Bounds from concavity in the periodic Anderson model on the square lattice at n = 4/3

Spin-½ electrons move on an infinite two-dimensional lattice. Each site i also has a second orbital, labelled i′. The bond vectors, in the lattice basis, are (1,0), (0,1). Each site has four bonds.

  H = −Σ_bonds t T_ij + Σ_sites [U₂ d_i′ + ε′ n_i′ − v T_ii′],

with T_ij = Σ_σ (c†_iσ c_jσ + h.c.), n_i = n_i↑ + n_i↓ and d_i = n_i↑ n_i↓. Here t = 1, U₂ = 8, ε′ = −4 and v = 0.75. There are n = 4/3 electrons per site, and e is the ground-state energy per site. What do energy bounds at other values of U₂ prove about w = ⟨∂H/∂U₂⟩ per site, in any ground state at U₂ = 8?

Bounds on e and w are rounded outwards (lower ones down, upper ones up). Gaps come from the printed numbers.

Here w = ⟨d_i′⟩, averaged over equivalent terms. The ground state at U₂ = 8 is a trial state at any other U₂, so e(U₂) ≤ e(8) + (U₂ − 8)w. A lower bound at a larger U₂ therefore limits w from below, and one at a smaller U₂ from above.

Lower bounds come from Anderson's argument. In a symmetry-averaged state equivalent terms have equal means, so one cell of H − μ Σ (n_i + n_i′) has the same mean as any cluster operator h with the same total coefficient for each type of term. That mean is at least the lowest level of h over all particle numbers. The coefficients are optimized on the sites 00 01, and then on 00 01 10 11, in 2 s a point. Sites are named by position, so 10 is the site at (1,0). Upper bounds are from mean-field states or strips in matrix-product states of bond dimension up to 64. The gap between the two is given relative to the energy that the upper bound gains over uncorrelated sites, filled at random so as to minimize just the on-site terms.

At U₂ = 8, with sites numbered from 1 as listed, the coefficients on two sites, at μ = −3.72, round to
  h = −0.75(T_11′ + T_22′)/2 − 2 T_12 + 8(d_1′ + d_2′)/2 − 0.28(n_1′ + n_2′)/2 + 3.72(n_1 + n_2)/2.
With 0, 1, 2, … electrons the lowest levels are about 0.00, −0.52, −0.949, −0.948, −0.63, 2.77, 6.49, 10.64, 14.88. The proved minimum gives e ≥ −0.9486 − 3.72 × 4/3 ≥ −5.909.

At U₂ = 16, the coefficients on two sites, at μ = −3.7, round to
  h = −0.75(T_11′ + T_22′)/2 − 2 T_12 + 16(d_1′ + d_2′)/2 − 0.3(n_1′ + n_2′)/2 + 3.7(n_1 + n_2)/2.
The levels are about 0.00, −0.53, −0.962, −0.962, −0.65, 3.13, 7.05, 14.92, 22.80. The proved minimum gives e ≥ −0.9622 − 3.7 × 4/3 ≥ −5.896.

The table's other lower bounds, including all those on 4 sites, come from separate certificates that are not shown. Unless stated otherwise, what follows uses the better lower bound in each row.
U₂ | lower bound, 2 sites | lower bound, 4 sites | upper bound | uncorrelated sites | gap
0 | −6.107 | −5.822 | – | – | –
2 | −5.967 | −5.631 | – | – | –
4 | −5.932 | −5.597 | −5.164 | −4.482 | 63%
6 | −5.917 | −5.585 | – | – | –
8 | −5.909 | −5.579 | −5.141 | −4.257 | 50%
12 | −5.900 | −5.573 | – | – | –
16 | −5.896 | −5.570 | −5.133 | −4.207 | 47%
24 | −5.891 | −5.567 | – | – | –
32 | −5.889 | −5.565 | – | – | –

The chords from U₂ = 8 are:
  to 0: w ≤ (−5.141 + 5.822)/8 ≤ 0.086
  to 2: w ≤ (−5.141 + 5.631)/6 ≤ 0.082
  to 4: w ≤ (−5.141 + 5.597)/4 ≤ 0.114
  to 6: w ≤ (−5.141 + 5.585)/2 ≤ 0.222
  to 12: w ≥ (−5.573 + 5.141)/4 ≥ −0.108
  to 16: w ≥ (−5.570 + 5.141)/8 ≥ −0.054
  to 24: w ≥ (−5.567 + 5.141)/16 ≥ −0.027
  to 32: w ≥ (−5.565 + 5.141)/24 ≥ −0.018
So −0.018 ≤ w ≤ 0.082, from U₂ = 32 and 2. The trial state has 0.002 (uncertified). With two sites the range is −0.032 to 0.121. The short chord to 12 is not the best, and over so small a step the gap 0.438 amounts to 0.11 in w. The lower limit adds nothing to the obvious w ≥ 0.

At U₂ = 4 the best chords go to 32 and 0: w ≥ (−5.565 + 5.164)/28 ≥ −0.015 and w ≤ (−5.164 + 5.822)/4 ≤ 0.165, against 0.014 in the trial state.
At U₂ = 16 the best chords go to 32 and 2: w ≥ (−5.565 + 5.133)/16 ≥ −0.027 and w ≤ (−5.133 + 5.631)/14 ≤ 0.036, against 0.0005 in the trial state.
These two ranges overlap, so they do not prove that w changes at all. Concavity also fills in the table: e(10) is at least the average of −5.579 and −5.573, so at least −5.576, and at most −5.141 + 2 × (0.082) ≤ −4.977.